Moment hierarchy for the spin-1 Heisenberg model on a 2/7-depleted body-centred cubic lattice, J = (0.3, 0.4, −1, 1)

Spins 1 sit on an infinite body-centred cubic lattice with 2/7 of its sites removed. Its 3D cell has five sites (A1, A2, B1, B2, C), and A2(−1,0,0) is A2 shifted by (−1,0,0) cells. Each cell's twelve bonds form four symmetry classes:
class 1, J₁ = 0.3: A1–A2, A1–A2(−1,0,0), A1–A2(−1,−1,0) (making sheets)
class 2, J₂ = 0.4: A1–B1, A1–B1(−1,0,0), A1–B1(0,1,0), A2–B2, A2–B2(0,1,0), A2–B2(1,1,0) (making sheets)
class 3, J₃ = −1: B1–B2 (making dimers)
class 4, J₄ = 1: A1–C(0,0,1), A2–C (making three-site paths)
H = Σ J Sᵢ·Sⱼ counts each bond once, with ħ = 1. Bound the ground-state energy per site, e.

Bounds and proved ranges are rounded outwards (lower ends down, upper ends up), and a tiny safety margin can shift even round values. Gaps and percentages come from the printed numbers.

Let c₁, c₂, c₃, c₄ be the means of ⟨S·S⟩ over each class. Then e = 0.18 c₁ + 0.48 c₂ − 0.2 c₃ + 0.4 c₄. Squares give a first bound. Their four-spin terms cancel by S×S = iS, and an unbonded pair is given its extreme S·S.
Let S be A1's spin, and L₁ the sum over A2, A2(−1,0,0), A2(−1,−1,0), L₂ the sum over B1, B1(−1,0,0), B1(0,1,0) and L₄ the spin of C(0,0,1). For U = −3.72 S − 0.18 L₁ − 0.51 L₂ − L₄ + iS×(0.18 L₁ + 0.51 L₂ + L₄) and V = 3.72 + S·(0.18 L₁ + 0.51 L₂ + L₄),
  0 ≤ U†·U + V² = 41.5152 + 3.9204 S·L₁ + 10.6029 S·L₂ + 19.32 S·L₄ + 0.0972 L₁² + 0.5508 L₁·L₂ + 1.08 L₁·L₄ + 0.7803 L₂² + 3.06 L₂·L₄ + 3L₄².
On average S·L₁ = 3c₁, S·L₂ = 3c₂, S·L₄ = c₄, L₁² ≤ 12, L₁·L₂ ≤ 9, L₁·L₄ ≤ 3, L₂² ≤ 12, L₂·L₄ ≤ 3 and L₄² = 2, so 11.7612 c₁ + 31.8087 c₂ + 19.32 c₄ ≥ −75.4224.
Let S be C's spin, and L₄ the sum over A1(0,0,−1), A2. For U = −3S − L₄ + iS×L₄ and V = 3 + S·L₄,
  0 ≤ U†·U + V² = 27 + 15S·L₄ + 3L₄².
On average S·L₄ = 2c₄ and L₄² ≤ 6, so 30c₄ ≥ −45.
Multiplying by 0.01509 and 0.003615 and adding gives e ≥ −1.3008 + R, with the remainder R = 0.00253 c₁ + 0.000007 c₂ − 0.2 c₃ + 0.00002 c₄ (rounded away from zero). Since c₁ ≥ −2, c₂ ≥ −2, c₃ ≤ 1 and c₄ ≥ −2, R ≥ −0.20512. So e ≥ −1.5060.

Any state bounds e from above. These repeat a unit along the given cell vectors, perhaps with commuting or disjoint gates on top, so that interval arithmetic can evaluate them on the infinite lattice.
optimized unit | repeated by | e ≤
ten unentangled spins | (1,0,2) (1,0,0) (0,1,0) | −1.0127
ten spins with 24 commuting gates exp(−iθSᶻSᶻ), one a bond, in local axes | (1,0,2) (1,0,0) (0,1,0) | −1.1623
two 10-site clusters | (1,2,0) (1,0,2) (1,0,0) | −1.1500
two 10-site clusters joined by six 3-site gates | (1,2,0) (1,0,2) (1,0,0) | −1.1673

The matrix ⟨P†Q⟩ over any list of operators is positive semidefinite in every state. A ground state averaged over symmetries keeps its energy, so entries can be equated under translations and 12 point operations, and many vanish or coincide by spin symmetries and time reversal. Optimizing over the remaining entries, or moments, is a semidefinite program, whose dual certificate is verified in interval arithmetic. Lists are centred on A1, B1 and C, with 1 included, and reach is the sum of an operator's sites' distances from the centre, in bonds. For example, with A1, A2, B1 as sites 0 to 2, the matrix's real part, summed over components, includes
P \ Q | S₀ | S₁ | S₂ | iS₀×S₁ | iS₀×S₂
S₀ | 2 | c₁ | c₂ | −c₁ | −c₂
S₁ | c₁ | 2 | ⟨S₁·S₂⟩ | c₁ | 0
S₂ | c₂ | ⟨S₁·S₂⟩ | 2 | 0 | c₂
iS₀×S₁ | −c₁ | c₁ | 0 | 4 − c₁ − ⟨(S₀·S₁)²⟩ | 2⟨S₁·S₂⟩ − Re⟨(S₀·S₁)(S₀·S₂)⟩
iS₀×S₂ | −c₂ | 0 | c₂ | 2⟨S₁·S₂⟩ − Re⟨(S₀·S₁)(S₀·S₂)⟩ | 4 − c₂ − ⟨(S₀·S₂)²⟩

rung | operators added (how many at each centre) | moments | e ≥ | relative gap to −1.1673 | uncertified c₁, c₂, c₃, c₄ | seconds
1 | Sᵢ to reach 1 (8+5+3) | 11 | −2.0255 | 74% | −1.13, −1.57, 1.34, −2.00 | <0.1
2 | Sᵢ to reach 3 (57+47+45) | 118 | −2.0255 | 74% | −1.13, −1.57, 1.34, −2.00 | <0.1
3 | Sᵢ·Sⱼ on bonds to reach 3 (35+25+14) | 200 | −2.0255 | 74% | −1.13, −1.57, 1.34, −2.00 | 0.1
4 | Sᵢ×Sⱼ on bonds to reach 3 (35+25+14) | 334 | −1.2757 | 9.3% | −0.52, −0.98, 0.69, −1.44 | 0.2
5 | rank-2 SᵢSⱼ on bonds to reach 3 (35+25+14) | 334 | −1.2757 | 9.3% | −0.52, −0.98, 0.69, −1.44 | 0.4
6 | products of spins two steps apart to reach 2 (111+63+39) | 1031 | −1.2419 | 6.4% | −0.45, −0.93, 0.72, −1.43 | 0.9
7 | three-spin products to reach 2 (84+24+4) | 1362 | −1.2392 | 6.2% | −0.45, −0.93, 0.72, −1.42 | 3
8 | Sᵢ·Sⱼ on bonds to reach 5 (86+76+68); Sᵢ×Sⱼ on bonds to reach 5 (86+76+68); rank-2 SᵢSⱼ on bonds to reach 5 (86+76+68); three-spin products to reach 3 (196+108+52) | 4359 | −1.2275 | 5.2% | −0.43, −0.92, 0.70, −1.42 | 32
Rank 2 is the symmetric traceless part of the tensor product, and pairs two steps apart get all three products. Three-spin products live on connected triples, as Sᵢ(Sⱼ·Sₖ) and Sᵢ·(Sⱼ×Sₖ). The levels of a bond require −c₃ ≥ −1, but rungs 1, 2 and 3 have −1.34, −1.34 and −1.34. Rung 4 has −0.69.

Starting from rung 7's −1.2392, each group of operators is either dropped or extended by one shell, and the extensions' gains were used to choose rung 8:
operators | e ≥ if dropped | next reach (how many) | moments | e ≥ if extended
Sᵢ | −1.2997 | 4 (118+99+93) | 2366 | −1.2354
Sᵢ·Sⱼ on bonds | −1.2522 | 5 (86+76+68) | 1858 | −1.2383
Sᵢ×Sⱼ on bonds | −1.3152 | 5 (86+76+68) | 2341 | −1.2344
rank-2 SᵢSⱼ on bonds | −1.2392 | 5 (86+76+68) | 2837 | −1.2392
products of spins two steps apart | −1.2577 | not run | – | –
three-spin products | −1.2419 | 3 (196+108+52) | 2884 | −1.2324
Dropping Sᵢ×Sⱼ on bonds costs most, 0.076 or 106% of that rung's gap. Of the extensions that were run, that of three-spin products gains most, 0.0068 or 9.5% of that rung's gap.

Rung 8 raises the −1.5060 worked out above to −1.2275, with a separate certificate that isn't printed. So −1.2275 ≤ e ≤ −1.1673, which is 0.1546 to 0.2148 below the unentangled state's −1.0127. Minimizing and maximizing a mean under rung 7 and e ≤ −1.1673 bounds it too.
symmetry-averaged mean | rung 8, uncertified | best trial state | proved range
c₁ | −0.430 | −0.374 | −1.053 to 0.622
c₂ | −0.918 | −0.838 | −1.165 to −0.522
c₃ | 0.700 | 0.685 | not run
c₄ | −1.423 | −1.401 | −1.501 to −1.108
S·S on A1–B2 (2 steps) | −0.132 | not run | −0.875 to 0.687
S·S on A1–C (2 steps) | 0.361 | not run | −0.623 to 0.942
S·S on A1–A2(0,1,0) (3 steps) | −0.350 | not run | ≥ −1.126
S·S on A1–B2(0,0,1) (3 steps) | −0.778 | not run | not run
S·S on A1–B1(−1,0,−1) (4 steps) | 0.243 | not run | not run

At other values of J₁, rung 7 and a state with commuting gates, its repeating unit and angles chosen afresh for each row, give these bounds, beside the rung's uncertified means:
J₁ | e ≥ | e ≤ | relative gap | c₁ | c₂ | c₃ | c₄ | S·S on A1–B2
−0.3 | −1.4251 | −1.3866 | 2.8% | 0.86 | −1.10 | 0.98 | −1.37 | −0.96
−0.1 | −1.3262 | −1.2832 | 3.4% | 0.78 | −1.09 | 0.96 | −1.41 | −0.91
0.1 | −1.2427 | −1.1840 | 5.0% | 0.54 | −1.07 | 0.92 | −1.44 | −0.78
0.5 | −1.3190 | −1.2461 | 5.9% | −0.81 | −0.84 | 0.60 | −1.38 | 0.19
0.7 | −1.4264 | −1.3554 | 5.2% | −0.96 | −0.80 | 0.54 | −1.34 | 0.33
1.1 | −1.6736 | −1.6030 | 4.4% | −1.08 | −0.75 | 0.47 | −1.27 | 0.46